Raising a 2-RDM bound without knowing the answer: 7 electrons in 6 orbitals of nitrogen difluoride with its F1–N–F3 angle at 180°

Nitrogen difluoride (F₂N, SMILES F[N]F, with its heavy atoms numbered from the left), with its F1–N–F3 angle set to 180°. It lies along y. Bond lengths in Å: F1–N, N–F3 1.33. We keep 7 electrons in 6 localized ROHF/6-31G* orbitals of the doublet, and freeze the other 18. Filled in the mean field: 1 = σ(F1–N), 2 = σ(N–F3), 3 = p(F3). Half filled: 4 = px(N). Empty: 5 = σ*(F1–N), 6 = σ*(N–F3).

H = Σ h_pq E_pq + ½ Σ (pq|rs)(E_pq E_rs − δ_qr E_ps), where E_pq = a_p†a_q + b_p†b_q, and a and b annihilate up and down electrons. Our bounds are for this finite model, defined by these rounded integrals, with h_pq = h_qp, (pq|rs) = (qp|rs) = (rs|pq) and all others zero. Repulsion integrals under 10 were replaced by their mean field. All energies are in millihartree.
h11 = −3586, h22 = −4408, h33 = −3875, h44 = −3344, h55 = −2953, h66 = −3504, h12 = 59, h13 = −77, h15 = 353, h16 = −42, h23 = 91, h25 = −59, h26 = 162, h35 = −44, h56 = 155
(11|11) = 816, (11|22) = 360, (11|33) = 260, (11|44) = 520, (11|55) = 717, (11|66) = 439, (22|22) = 816, (22|33) = 693, (22|44) = 520, (22|55) = 439, (22|66) = 717, (33|33) = 910, (33|44) = 384, (33|55) = 323, (33|66) = 600, (44|44) = 687, (44|55) = 579, (44|66) = 579, (55|55) = 710, (55|66) = 515, (66|66) = 710
(14|14) = 20, (15|15) = 219, (16|16) = 18, (23|23) = 45, (24|24) = 20, (25|25) = 18, (26|26) = 219, (35|35) = 22, (36|36) = 25, (45|45) = 34, (46|46) = 34, (56|56) = 29
(11|13) = −16, (11|15) = 85, (11|16) = −30, (11|25) = −27, (11|26) = 106, (11|35) = −53, (11|56) = 16, (22|13) = 16, (22|15) = −106, (22|16) = 27, (22|23) = −19, (22|25) = 30, (22|26) = −85, (22|35) = 32, (22|56) = 16, (33|12) = −18, (33|15) = −59, (33|16) = 19, (33|23) = −20, (33|25) = 31, (33|26) = −213, (33|35) = 88, (44|13) = 15, (44|15) = −120, (44|23) = −17, (44|26) = 120, (44|35) = −27, (44|56) = 29, (55|16) = −17, (55|23) = −12, (55|25) = −17, (55|26) = 116, (55|35) = −46, (55|56) = 22, (66|13) = 15, (66|15) = −116, (66|16) = 17, (66|23) = −18, (66|25) = 17, (66|35) = 13, (66|56) = 22
(12|15) = −20, (12|26) = 20, (12|56) = −12, (13|15) = −26, (14|45) = −22, (15|16) = −13, (15|26) = −42, (16|56) = −16, (23|36) = −28, (23|56) = −13, (24|46) = 22, (25|26) = −13, (25|56) = 16, (26|35) = −50

We want a good lower bound on the energy E of the lowest doublet, and will compare with a trial state only at the end. The variational 2-RDM (two-electron reduced density matrix) lower bound, or bootstrap, is a semidefinite program. Its unknowns are the one- and two-body moments (expectation values), and it minimizes ⟨H⟩ under conditions that the true state meets. The moments that it finds, the minimizer, need not be those of any state. They can be taken real, and averaged over spin rotations and the changes of orbitals' signs that leave H unchanged. For an open shell, averaging over rotations makes the program smaller but the bound weaker. We start with the sum rules ⟨N⟩ = 7, ⟨E_pq N⟩ = 7⟨E_pq⟩ and ⟨S²⟩ = ¾, and with ⟨O†O⟩ ≥ 0 for every O that removes two electrons (the P condition), adds two (Q) or moves one (G). At each step we try further conditions, going on to larger ones, up to a limit, if none gains much. We shortlist them by their results, and from that list keep the cheapest that gains at least three quarters as much as the best.

For orbital 1, say, α1 = a1†a1, β1 = b1†b1, α1′ = 1 − α1, n1 = E11, m1 = 2 − n1, q1 = n1 − 1, S1 is its spin, and z1 and s1 project on zero and single occupation. Numbers are computed in floating point unless they are called proved. Proved bounds are rounded outwards. Unproved energies and gains can be off by 1 in their last digit, as we round them so that they add up. Working uses the printed numbers, an expectation value given without working uses the unrounded moments, and a 0 may be a small number rounded.

Step 1. P, Q and G give −16648.979. We show a few of the moments, rounded, in units of 10⁻⁴.
moment | meaning | minimizer
n6 | electrons in σ*(N–F3) | 666
n5 | electrons in σ*(F1–N) | 602
m2 | holes in σ(N–F3) | 505
m2n6 | holes in σ(N–F3) times electrons in σ*(N–F3) | 940
m1n5 | holes in σ(F1–N) times electrons in σ*(F1–N) | 836
m1m2 | holes in σ(F1–N) times holes in σ(N–F3) | 210
S2·S4 | spin correlation of σ(N–F3) and px(N) | −52
S3·S5 | spin correlation of p(F3) and σ*(F1–N) | −50
S1·S2 | spin correlation of σ(F1–N) and σ(N–F3) | −37
E51² | a pair from σ(F1–N) to σ*(F1–N) | −2626
E62² | a pair from σ(N–F3) to σ*(N–F3) | −2596
E62E53 | electrons from σ(N–F3) to σ*(N–F3) and from p(F3) to σ*(F1–N) | 1426

Erdahl's T1 condition is ⟨O†O + OO†⟩ ≥ 0 for any sum O of products of three annihilators. The three-body terms cancel. T2 is like T1, but for products of a creator followed by two annihilators. The negative eigenvalues of the whole T1 matrix, over spin orbitals, add up to −1707 in those units, with most weight on products of the orbitals 156 (18%), 256 (12%), 246 (12%) and 145 (10%). Those of T2 add up to −5754, led by 2†15 (5%), 2†24 (4%), 6†46 (4%) and 1†35 (4%).

To find the numbered tests, we scan thousands of simple inequalities at the minimizer, and pick a few that it breaks, favouring short ones with a large estimated gain.

(1) X = m3 − q4, or 3 less the electrons in p(F3) and px(N), takes integer values, so X² ≥ X.
⟨X⟩ = ⟨m3 − q4⟩ = 140 − (−184) = 324
⟨X²⟩ = ⟨1 + m3 + 2 z3 − s4 − 2 m3q4⟩ = 10000 + 140 + 2(10) − 9809 − 2(81) = 189
⟨½X(X − 1)⟩ = ½(189) − ½(324) = −67.5, which is impossible.

(2) An odd number of electrons in σ(F1–N) and p(F3) leaves a net spin. With Y = m1 + m3 − 2 q4 − 1 and T = S1 + S3, Y + 2Tz is odd, so its square is at least 1, and averaging over rotations gives 3Y² + 4T² ≥ 3.
⟨Y²⟩ = ⟨5 − m1 − m3 + 4 q4 + 2 z1 + 2 z3 − 4 s4 + 2 m1m3 − 4 m1q4 − 4 m3q4⟩ = 50000 − 439 − 140 + 4(−184) + 2(201) + 2(10) − 4(9809) + 2(140) − 4(148) − 4(81) = 9235
⟨T²⟩ = ⟨¾ s1 + ¾ s3 + 2 S1·S3⟩ = ¾(37) + ¾(119) + 2(−11) = 95
⟨3Y² + 4T² − 3⟩ = 3(9235) + 4(95) − 30000 = −1915, which is impossible.

(3) This tests the amplitude for moving an electron from σ(N–F3) to p(F3) with the T1 operators u = a3a4b4 and v = a2a4b4, writing (u,v) for ⟨u†v + vu†⟩.
(u,u) = ⟨α3α4β4 + α3′α4′β4′⟩ = ⟨½ + ½ q4 − ½ s4 − ½ m3q4⟩ = 5000 + ½(−184) − ½(9809) − ½(81) = −37, which is already impossible
(v,v) = ⟨α2α4β4 + α2′α4′β4′⟩ = ⟨½ + ½ q4 − ½ s4 − ½ m2q4⟩ = 5000 + ½(−184) − ½(9809) − ½(39) = −16, which is already impossible
(u,v) = ⟨−a3†a2 + a3†a2α4 + a3†a2β4⟩ = ⟨½ E32q4⟩ = ½(41) = 20.5
For O = 2u − v, (O,O) = 4(−37) + (−16) − 4(20.5) = −246, which is impossible.

Three sets in braces give the orbitals for each of O's three factors. Doublet or quartet limits O to that spin. We can ask that a few orbitals have a positive reduced density matrix, with only the electron numbers and spins that the other orbitals can complete. Its higher moments are new unknowns, shared with any other condition on those orbitals.
A condition's cost is its number of Lagrange multipliers: one for an equation or inequality, and r(r + 1)/2 for each spin block with r rows, which makes 2034 for P, Q and G. Its least eigenvalue is that of its matrix at the current minimizer, in the moments' units, with a row for each distinct product of operators. Its gain is the rise in the bound when we add it and solve again. A density matrix has a row for each allowed state. Higher moments are chosen to make the least eigenvalue as large as possible, even where kept conditions share them.
To search for good orbitals for a type of condition, we estimate the gains of many choices, solve with up to three of the most promising, and list the best. Other candidates may just take the orbitals of a numbered test. In all we solve with 15 conditions, and list 9.
condition | cost | least eigenvalue | gain
T1 on {4}{4}{2,3} | 3 | −49 | 0.381
density matrix of {3,4} | 15 | −9.2 | 0.324
doublet T1 on {4}{1,5}{1,4,5} | 21 | −71 | 0.914
T1 on {5}{6}{1,2,3} | 27 | −40 | 1.000
(2) for every choice of orbitals | 60 | – | 0.644
quartet T2 on {2,3,5,6}†{2,6}{5,6} | 78 | −43 | 0.968
density matrix of {2,4,6} | 104 | −10 | 2.215
density matrix of {1,3,4} | 104 | −5.2 | 0.806
doublet T2 on {5,6}†{2,4}{4,6} | 105 | −73 | 0.979
We keep the density matrix of {2,4,6}, and the bound rises to −16646.764.

Step 2. From here on we mostly pick moments that have changed a lot, or that a test below depends on.
moment | meaning | last minimizer | minimizer
s4 | px(N) singly occupied | 9809 | 9821
m1m2 | holes in σ(F1–N) times holes in σ(N–F3) | 210 | 178
S4·S5 | spin correlation of px(N) and σ*(F1–N) | 37 | 63
S4·S6 | spin correlation of px(N) and σ*(N–F3) | 25 | −4
E65 | an electron from σ*(F1–N) to σ*(N–F3) | −348 | −362

The negative eigenvalues of T1 add up to −1349, led by 256 (16%), 145 (15%), 156 (12%) and 144 (11%). Those of T2 add up to −4317, led by 1†26 (5%), 5†45 (5%), 1†15 (4%) and 1†35 (4%).

(4) This tests the amplitude for moving an electron from σ(F1–N) to σ(N–F3) with the T1 operators u = a1a4b4 and v = a2a4b4.
(u,u) = ⟨α1α4β4 + α1′α4′β4′⟩ = ⟨½ + ½ q4 − ½ s4 − ½ m1q4⟩ = 5000 + ½(−174) − ½(9821) − ½(154) = −74.5, which is already impossible
(v,v) = ⟨α2α4β4 + α2′α4′β4′⟩ = ⟨½ + ½ q4 − ½ s4 − ½ m2q4⟩ = 5000 + ½(−174) − ½(9821) − ½(1) = 2
(u,v) = ⟨−a2†a1 + a2†a1α4 + a2†a1β4⟩ = ⟨½ E21q4⟩ = ½(−17) = −8.5
For O = 5u + v, (O,O) = 25(−74.5) + 2 + 10(−8.5) = −1945.5, which is impossible.

(5) An orbital that is empty or doubly occupied acts as a spin ½ (Anderson's pseudospin), which adding a pair flips. W = ¼[(n4 − 1)(n5 − 1) + (E45² + E54²)] is a product of the pseudospins of px(N) and σ*(F1–N). It is ¼ or −¾ if neither is singly occupied, and otherwise 0. So W ≤ ¼(1 − s4).
⟨¼(1 − s4) − W⟩ = ⟨¼ + ¼ q4 − ¼ s4 − ¼ q4n5 − ½ E54²⟩ = 2500 + ¼(−174) − ¼(9821) − ¼(77) − ½(10) = −23, which is impossible.

(6) An odd number of electrons in σ(F1–N) and σ(N–F3) leaves a net spin. With Y = m1 + m2 − 2 q4 − 1 and T = S1 + S2, Y + 2Tz is odd, so 3Y² + 4T² ≥ 3.
⟨Y²⟩ = ⟨5 − m1 − m2 + 4 q4 + 2 z1 + 2 z2 − 4 s4 + 2 m1m2 − 4 m1q4 − 4 m2q4⟩ = 50000 − 430 − 490 + 4(−174) + 2(200) + 2(187) − 4(9821) + 2(178) − 4(154) − 4(1) = 9610
⟨T²⟩ = ⟨¾ s1 + ¾ s2 + 2 S1·S2⟩ = ¾(29) + ¾(116) + 2(−17) ≈ 75
⟨3Y² + 4T² − 3⟩ = 3(9610) + 4(75) − 30000 = −870, which is impossible.

Braces limit O to some orbitals.
We solve with 15 conditions, and list 9.
condition | cost | least eigenvalue | gain
(6) alone | 1 | – | 0.156
density matrix of {4,5} | 15 | −11 | 0.099
(5) for every choice of orbitals | 30 | – | 0.064
T1 on {1,4,5} | 37 | −75 | 1.177
T1 on {1,2,4} | 37 | −75 | 0.468
quartet T2 on {3,5,6}†{2,6}{5,6} | 45 | −37 | 0.779
density matrix of {1,2,4} | 104 | −5.1 | 0.493
doublet T2 on {1,5,6}†{4}{1,4,5} | 120 | −75 | 1.217
doublet T1 on {4,5}{1,2,4}{1,4,5} | 136 | −87 | 1.277
We keep T1 on {1,4,5}, and the bound rises to −16645.587.

Step 3.
moment | meaning | last minimizer | minimizer
m1m3 | holes in σ(F1–N) times holes in p(F3) | 104 | 78
m3q4 | holes in p(F3) times excess electrons in px(N) | 56 | 89
S3·S4 | spin correlation of p(F3) and px(N) | −48 | −3
S4·S5 | spin correlation of px(N) and σ*(F1–N) | 63 | −7
E31 | an electron from σ(F1–N) to p(F3) | −24 | −3

The negative eigenvalues of T1 add up to −830, led by 156 (21%), 126 (14%), 125 (13%) and 344 (10%). Those of T2 add up to −2631, led by 5†56 (5%), 2†15 (5%), 6†56 (5%) and 1†15 (5%).

(7) An odd number of electrons in σ(F1–N) and p(F3) leaves a net spin. With Y = m1 + m3 − 2 q4 − 1 and T = S1 − S3, Y + 2Tz is odd, so 3Y² + 4T² ≥ 3.
⟨Y²⟩ = ⟨5 − m1 − m3 + 4 q4 + 2 z1 + 2 z3 − 4 s4 + 2 m1m3 − 4 m1q4 − 4 m3q4⟩ = 50000 − 420 − 138 + 4(−178) + 2(190) + 2(11) − 4(9800) + 2(78) − 4(22) − 4(89) = 9644
⟨T²⟩ = ⟨¾ s1 + ¾ s3 − 2 S1·S3⟩ = ¾(40) + ¾(115) − 2(4) ≈ 108
⟨3Y² + 4T² − 3⟩ = 3(9644) + 4(108) − 30000 = −636, which is impossible.

We solve with 17 conditions, and list 8.
condition | cost | least eigenvalue | gain
(7) for every choice of orbitals | 60 | – | 0.219
density matrix of {2,5,6} | 104 | −2.3 | 1.908
density matrix of {1,3,4} | 104 | −2.7 | 0.466
T1 on {2,5}{5,6}{1,2,6} | 130 | −38 | 1.130
doublet T1 on {4,5}{1,2,4}{1,4,5} | 136 | −12 | 0.100
T1 on {1,2,5,6} | 220 | −39 | 1.294
doublet T2 on {1,2,3,5,6}†{1}{1,5,6} | 325 | −26 | 0.479
doublet T1 on {1,2}{2,5,6}{1,3,5,6} | 435 | −41 | 1.952
The last addition has cut the gain of doublet T1 on {4,5}{1,2,4}{1,4,5} from 1.277 to 0.100. We keep the density matrix of {2,5,6}, and the bound rises to −16643.679.

Step 4.
moment | meaning | last minimizer | minimizer
m1 | holes in σ(F1–N) | 420 | 410
q4 | excess electrons in px(N) | −178 | −103
s4 | px(N) singly occupied | 9800 | 9884
S1·S4 | spin correlation of σ(F1–N) and px(N) | −30 | −36
E52E63 | electrons from σ(N–F3) to σ*(F1–N) and from p(F3) to σ*(N–F3) | −357 | −568

The negative eigenvalues of T1 add up to −658, led by 156 (19%), 125 (13%), 126 (10%) and 145 (9%). Those of T2 add up to −2538, led by 1†14 (7%), 1†15 (5%), 3†15 (5%) and 2†15 (5%).

(8) The spin of px(N) can couple to σ(F1–N) only while that holds one electron, and S1·S4 is −¾ in a singlet and ¼ in a triplet. So S1·S4 ≥ −¾ s1.
⟨¾ s1 + S1·S4⟩ = ¾(33) + (−36) = −11.25, which is impossible.

The Brillouin conditions are ⟨[H, E_pq]⟩ = 0, which holds in any eigenstate.
We solve with 14 conditions, and list 8.
condition | cost | least eigenvalue | gain
(8) alone | 1 | – | 0.023
density matrix of {1,4} | 15 | −1.8 | 0.023
Brillouin conditions | 15 | – | 0.063
density matrix of {1,4,5} | 104 | −1.8 | 0.854
doublet T2 on {1,5,6}†{1,4}{4,5} | 231 | −46 | 0.384
doublet T1 on {1,2}{2,5,6}{1,3,5,6} | 435 | −38 | 1.340
quartet T2 on {2,3,5,6}†{1,2,5,6}{2,3,5,6} | 820 | −21 | 0.826
T1 on {1,2,3,5,6} | 875 | −39 | 1.612
We keep doublet T1 on {1,2}{2,5,6}{1,3,5,6}, and the bound rises to −16642.339.

Step 5.
moment | meaning | last minimizer | minimizer
s4 | px(N) singly occupied | 9884 | 9896
S1·S6 | spin correlation of σ(F1–N) and σ*(N–F3) | 9 | −6
S3·S4 | spin correlation of p(F3) and px(N) | −1 | 19
E31q4 | an electron from σ(F1–N) to p(F3), times excess electrons in px(N) | 0 | −8
E62E15 | electrons from σ(N–F3) to σ*(N–F3) and from σ*(F1–N) to σ(F1–N) | −210 | −177

The negative eigenvalues of T1 add up to −360, led by 145 (23%), 246 (19%), 156 (6%) and 144 (5%). Those of T2 add up to −1520, led by 1†14 (11%), 1†15 (5%), 2†24 (5%) and 1†35 (4%).

(9) This tests the amplitude for moving an electron from σ(N–F3) to p(F3) with the T1 operators u = a3a4b4, v = a1a4b4, w = a2a4b4 and x = a4b4a5.
(u,u) = ⟨α3α4β4 + α3′α4′β4′⟩ = ⟨½ + ½ q4 − ½ s4 − ½ m3q4⟩ = 8
(v,v) = ⟨α1α4β4 + α1′α4′β4′⟩ = ⟨½ + ½ q4 − ½ s4 − ½ m1q4⟩ = 1
(w,w) = ⟨α2α4β4 + α2′α4′β4′⟩ = ⟨½ + ½ q4 − ½ s4 − ½ m2q4⟩ = 13
(x,x) = ⟨α4β4α5 + α4′β4′α5′⟩ = ⟨½ − ½ q4 − ½ s4 + ½ q4n5⟩ = 77
(u,v) = ⟨−a3†a1 + a3†a1α4 + a3†a1β4⟩ = ⟨½ E31q4⟩ = −4
(u,w) = ⟨−a3†a2 + a3†a2α4 + a3†a2β4⟩ = ⟨½ E32q4⟩ = 15
(u,x) = ⟨−a5†a3 + a5†a3α4 + a5†a3β4⟩ = ⟨½ E53q4⟩ = 17
(v,w) = ⟨−a2†a1 + a2†a1α4 + a2†a1β4⟩ = ⟨½ E21q4⟩ = 5
(v,x) = ⟨−a5†a1 + a5†a1α4 + a5†a1β4⟩ = ⟨½ E51q4⟩ = −1
(w,x) = ⟨−a5†a2 + a5†a2α4 + a5†a2β4⟩ = ⟨½ E52q4⟩ = −7
For O = 4u + 3v − 3w − x, (O,O) = 16(8) + 9(1) + 9(13) + 77 + 24(−4) − 24(15) − 8(17) − 18(5) − 6(−1) + 6(−7) = −387, which is impossible.

We solve with 12 conditions, and list 7.
condition | cost | least eigenvalue | gain
(9) with any coefficients | 10 | −11 | 0.033
T1 on {4}{4}{1,2,3,5} | 10 | −11 | 0.033
doublet T2 on {1,5,6}†{4}{1,5} | 78 | −25 | 0.089
T1 on {1,4,5,6} | 220 | −23 | 0.097
doublet T1 on {1,4}{4,6}{2,3,4,5} | 325 | −13 | 0.079
quartet T2 on {2,3,5,6}†{1,2,5}{2,3,5,6} | 666 | −10 | 0.256
density matrix of {1,4,5,6} | 846 | −1.1 | 1.122
We keep the density matrix of {1,4,5,6}, and the bound rises to −16641.217.

We stop here, at our limit of five steps.

How much is still missing? The bound has risen by 7.762, while the sum of T2's negative eigenvalues, in units of 10⁻⁴, has gone from −5754 to −771. But that sum can't see what T2 itself misses, so a small one doesn't mean a small gap. To know, we need an upper bound.
A configuration lists the number of electrons in each orbital. The upper bound comes from a trial state, here the lowest doublet eigenvector, at −16639.558. Its main configurations, with their weights rounded down, are 222100 95.3%, 022120 1.5%, 202102 1.5%, 211111 0.30%, 212101 0.26%, 122110 0.26%. So the gap was 9.421 and is now 1.659, with 82% of it closed.

T2′ extends T2 by letting each of its two squares add its own single annihilators, on any of the same orbitals, to O.
These five additions cost 1526. Leaving out each addition in turn would lose 2.564, 0.000, 1.157, 0.267 and 1.122. So T1 on {1,4,5} could now be dropped. For comparison, P, Q and G would leave 3.344 with all of T1 at a cost of 2695, or 0.146 with all of T2′ at a cost of 30201.

For the member of the multiplet with Sz = S, which S₊ annihilates, instead of the average over rotations, P, Q and G alone would cost 5772 and leave an energy gap of 2.933.

For the conditions that we kept, the Lagrange multipliers write H as a constant plus terms with nonnegative expectation values (a sum-of-squares certificate, too long to print). Rounding them and the trial state, checking in exact arithmetic and rounding the result outwards proves −16641.218 ≤ E ≤ −16639.558.
Evaluating the certificate in the trial state shows where the remaining gap is, rounded so as to add up: 0.040 in P, 0.183 in Q, 0.685 in G, 0.131 in the density matrix of {2,4,6}, 0.174 in the density matrix of {2,5,6}, 0.129 in doublet T1 on {1,2}{2,5,6}{1,3,5,6} and 0.317 in the density matrix of {1,4,5,6}. The other condition has under 0.001.